Density-matrix bounds for HCAsH as it twists about C–As, (5e, 5o)

The model geometry is planar Cs, with these bond lengths in Å: C–As 1.75; C–H1 1.09; As–H2 1.54. Angles: H1–C–As 139°, H2–As–C 96°. Dihedral: H1–C–As–H2 180°. From there the two halves turn rigidly about C–As, until the dihedral H1–C–As–H2 is θ = 0°, 30°, 60°, 90°, 120°, 150° and 180°. At each point H is the Coulomb Hamiltonian of 5 electrons in the 5 natural orbitals of a doublet CASSCF/cc-pVDZ solution, with 18 inner orbitals kept full. This finite model is defined by its integrals in double precision, and its lower bounds say nothing about the continuum.

Orbitals at 180° (main atomic weights):
1: σ(C–As); As 4p 42%, C 2p 30%
2: π(C–As); As 4p 52%, C 2p 47%
3: on C; C 2p 83%, C 2s 10%
4: π*(C–As); C 2p 52%, As 4p 48%
5: σ*(C–As); As 4p 45%, C 2p 20%, C 2s 19%

E(θ) is H's lowest doublet eigenvalue, in millihartree (mEh) from −2273.087 hartree. The correlation energy will mean its depth below Φ, the high-spin determinant of these orbitals with most weight in that state. How do the lower bounds hold up along this path, and what do they prove about its shape?

Energy bounds are rounded outwards (lower ones down, upper ones up). The gaps and percentages that follow come from the printed numbers.

⟨H⟩ is linear in the one- and two-electron density matrices (the moments), so its minimum under conditions that every state obeys is a lower bound, here certified in interval arithmetic. The minimizing moments are called the optimum. With annihilators a, occupations n = a†a and their total N, ⟨B†B⟩ ≥ 0 for any linear combination B of monomials aa (D), a†a† (Q) or a†a (G). For aaa (T1) or a†aa (T2), the three-electron terms cancel in ⟨B†B + BB†⟩ ≥ 0. With S_z = S = 1/2, the sum rules are ⟨X(N↑ − 3)⟩ = ⟨X(N↓ − 2)⟩ = ⟨XS₊⟩ = 0 for X = 1 or a†a.

Full CI gives the trial state Ψ, which is numerically exact, so the gaps below are the lower bounds' own slack.
θ | natural occupations | weight of Φ | correlation energy | E ≤
0° | 1.97 1.87 1.00 0.13 0.03 | 0.91 | 61.4 | −59.341
30° | 1.97 1.86 1.00 0.14 0.03 | 0.91 | 62.2 | −56.493
60° | 1.97 1.85 1.00 0.15 0.03 | 0.90 | 64.7 | −49.314
90° | 1.98 1.83 1.00 0.17 0.03 | 0.88 | 67.4 | −43.879
120° | 1.97 1.84 1.00 0.16 0.03 | 0.90 | 64.8 | −48.500
150° | 1.97 1.86 1.00 0.14 0.03 | 0.91 | 61.8 | −57.172
180° | 1.97 1.87 1.00 0.13 0.03 | 0.91 | 60.9 | −60.925

Lower bounds, with each gap as a share of the correlation energy:
θ | DQ | DQG | DQG+T1 | DQG+T1+T2
0° | −169.9 (180%) | −61.86 (4.1%) | −59.992 (1.1%) | −59.417 (0.12%)
30° | −166.4 (177%) | −59.10 (4.2%) | −57.139 (1.0%) | −56.566 (0.12%)
60° | −156.9 (166%) | −52.14 (4.4%) | −49.942 (0.97%) | −49.375 (0.094%)
90° | −148.9 (156%) | −46.84 (4.4%) | −44.468 (0.87%) | −43.924 (0.067%)
120° | −155.8 (166%) | −51.31 (4.3%) | −49.133 (0.98%) | −48.557 (0.088%)
150° | −167.6 (179%) | −59.75 (4.2%) | −57.824 (1.1%) | −57.236 (0.10%)
180° | −172.2 (183%) | −63.41 (4.1%) | −61.584 (1.1%) | −60.992 (0.11%)
mean seconds | 0.2 | 0.3 | 0.5 | 2.6

Next is the DQG optimum, uncertified. An eigenvalue is the least value of a condition's mean square over B with coefficients of norm 1 (– if above −10⁻⁵).
θ | DQG gap | largest difference from Ψ's occupations | T1 eigenvalue | T2 eigenvalue | gap closed by T1
0° | 2.519 | 0.0086 | −0.0047 | −0.0069 | 74%
30° | 2.607 | 0.0088 | −0.0050 | −0.0071 | 75%
60° | 2.826 | 0.0090 | −0.0052 | −0.0072 | 78%
90° | 2.961 | 0.0093 | −0.0052 | −0.0074 | 80%
120° | 2.81 | 0.0093 | −0.0049 | −0.0071 | 77%
150° | 2.578 | 0.0088 | −0.0046 | −0.0068 | 75%
180° | 2.485 | 0.0085 | −0.0045 | −0.0066 | 73%

At 90°, where the DQG gap is largest in mEh, Ψ has the leading weights |22100⟩ 0.885, |20120⟩ 0.065, |21110⟩ 0.031 (digits are occupations of that point's natural orbitals, in order). The DQG optimum violates T2, for example on orbitals 1 [σ(C–As)], 3 [C 2p] and 5 [σ*(C–As)]. Take B₁ = a†₃↓a₅↓a₅↑ and B₂ = a†₃↑a₅↑a₁↑ (braces are anticommutators).
rounded mean of | Ψ | DQG
{B₁†, B₁} = (1−n₃↓)n₅↑n₅↓ + n₃↓(1−n₅↑)(1−n₅↓) = n₃↓ − n₃↓n₅↑ − n₃↓n₅↓ + n₅↑n₅↓ | 0.0265 | 0.0273
{B₂†, B₂} = n₁↑(1−n₃↑)n₅↑ + (1−n₁↑)n₃↑(1−n₅↑) | 0.0033 | 0.0015
{B₁†, B₂} = −[n₅↑ + (1−n₅↑)]a†₃↑a†₅↓a₃↓a₁↑ = −a†₃↑a†₅↓a₃↓a₁↑ | 0.0071 | 0.0095
In the last column the cross term's size exceeds the Cauchy–Schwarz limit √(0.0273×0.0015) = 0.0064. For B = B₁ − 3B₂, ⟨B†B + BB†⟩ = 0.0273 + 9×0.0015 − 6×0.0095 = −0.0162, against 0.0136 in Ψ. Alone, this 2×2 block gives E ≥ −46.76, closing 2.7% of the gap.

That optimum also violates T1, for example on orbitals 1 [σ(C–As)], 3 [C 2p] and 5 [σ*(C–As)]. Take B₁ = a₅↓a₅↑a₃↑ and B₂ = a₅↑a₃↓a₁↑.
rounded mean of | Ψ | DQG
{B₁†, B₁} = n₃↑n₅↑n₅↓ + (1−n₃↑)(1−n₅↑)(1−n₅↓) = 1 − n₃↑ − n₅↑ − n₅↓ + n₃↑n₅↑ + n₃↑n₅↓ + n₅↑n₅↓ | 0.0265 | 0.0278
{B₂†, B₂} = n₁↑n₃↓n₅↑ + (1−n₁↑)(1−n₃↓)(1−n₅↑) | 0.0033 | 0.0013
{B₁†, B₂} = −[n₅↑ + (1−n₅↑)]a†₃↑a†₅↓a₃↓a₁↑ = −a†₃↑a†₅↓a₃↓a₁↑ | 0.0071 | 0.0095
In the last column the cross term's size exceeds the Cauchy–Schwarz limit √(0.0278×0.0013) = 0.0060. For B = B₁ − 3B₂, ⟨B†B + BB†⟩ = 0.0278 + 9×0.0013 − 6×0.0095 = −0.0175, against 0.0136 in Ψ. Alone, this 2×2 block gives E ≥ −46.78, closing 2.0% of the gap.

At 180°, Ψ has the leading weights |22100⟩ 0.912, |20120⟩ 0.045, |21110⟩ 0.020. The DQG optimum violates T1, for example on orbitals 1 [σ(C–As)], 2 [π(C–As)], 4 [π*(C–As)] and 5 [σ*(C–As)]. Take B₁ = a₅↑a₄↓a₁↓ and B₂ = a₄↓a₄↑a₂↓.
rounded mean of | Ψ | DQG
{B₁†, B₁} = n₁↓n₄↓n₅↑ + (1−n₁↓)(1−n₄↓)(1−n₅↑) = 1 − n₁↓ − n₄↓ − n₅↑ + n₁↓n₄↓ + n₁↓n₅↑ + n₄↓n₅↑ | 0.0094 | 0.0097
{B₂†, B₂} = n₂↓n₄↑n₄↓ + (1−n₂↓)(1−n₄↑)(1−n₄↓) | 0.0010 | −0.0002
{B₁†, B₂} = −[n₄↓ + (1−n₄↓)]a†₁↓a†₅↑a₄↑a₂↓ = −a†₁↓a†₅↑a₄↑a₂↓ | 0.0025 | 0.0034
The last column's −0.0002 for B₂ is already impossible, and the cross term makes it worse. For B = B₁ − 2B₂, ⟨B†B + BB†⟩ = 0.0097 − 4×0.0002 − 4×0.0034 = −0.0047, against 0.0034 in Ψ. Alone, this 2×2 block gains next to nothing.

That optimum also violates T2, for example on orbitals 1 [σ(C–As)], 2 [π(C–As)], 3 [on C], 4 [π*(C–As)] and 5 [σ*(C–As)]. Take B₁ = a†₂↑a₅↓a₃↓, B₂ = a†₁↑a₂↓a₁↓ and B₃ = a†₄↑a₅↓a₁↓, with {B₁†, B₂} = 0.
rounded mean of | Ψ | DQG
{B₁†, B₁} = (1−n₂↑)n₃↓n₅↓ + n₂↑(1−n₃↓)(1−n₅↓) = n₂↑ − n₂↑n₃↓ − n₂↑n₅↓ + n₃↓n₅↓ | 0.9204 | 0.9167
{B₂†, B₂} = (1−n₁↑)n₁↓n₂↓ + n₁↑(1−n₁↓)(1−n₂↓) | 0.0031 | 0.0033
{B₃†, B₃} = n₁↓(1−n₄↑)n₅↓ + (1−n₁↓)n₄↑(1−n₅↓) | 0.0020 | 0.0014
{B₁†, B₃} = −[n₅↓ + (1−n₅↓)]a†₃↓a†₄↑a₂↑a₁↓ = −a†₃↓a†₄↑a₂↑a₁↓ | −0.0296 | −0.0354
{B₂†, B₃} = [n₁↓ + (1−n₁↓)]a†₂↓a†₄↑a₅↓a₁↑ = a†₂↓a†₄↑a₅↓a₁↑ | 0.0014 | 0.0022
For B = B₁ − 8B₂ + 16B₃, the last column gives ⟨B†B + BB†⟩ = 0.9167 + 64×0.0033 + 256×0.0014 − 32×0.0354 − 256×0.0022 = −0.2097, against 0.3252 in Ψ. Alone, this 3×3 block gains next to nothing.

One point's lower bound and another's upper bound enclose E(90°) − E(180°), which the trial energies put at 17.046.
conditions | at least | at most | width over that
DQG | −46.84 − (−60.925) = 14.085 | −43.879 − (−63.41) = 19.531 | 32%
DQG+T1 | −44.468 − (−60.925) = 16.457 | −43.879 − (−61.584) = 17.705 | 7.3%
DQG+T1+T2 | −43.924 − (−60.925) = 17.001 | −43.879 − (−60.992) = 17.113 | 0.66%
DQG+T1 proves that 180° is the lowest of these points in this orbital space, whereas DQG cannot rule out 0°.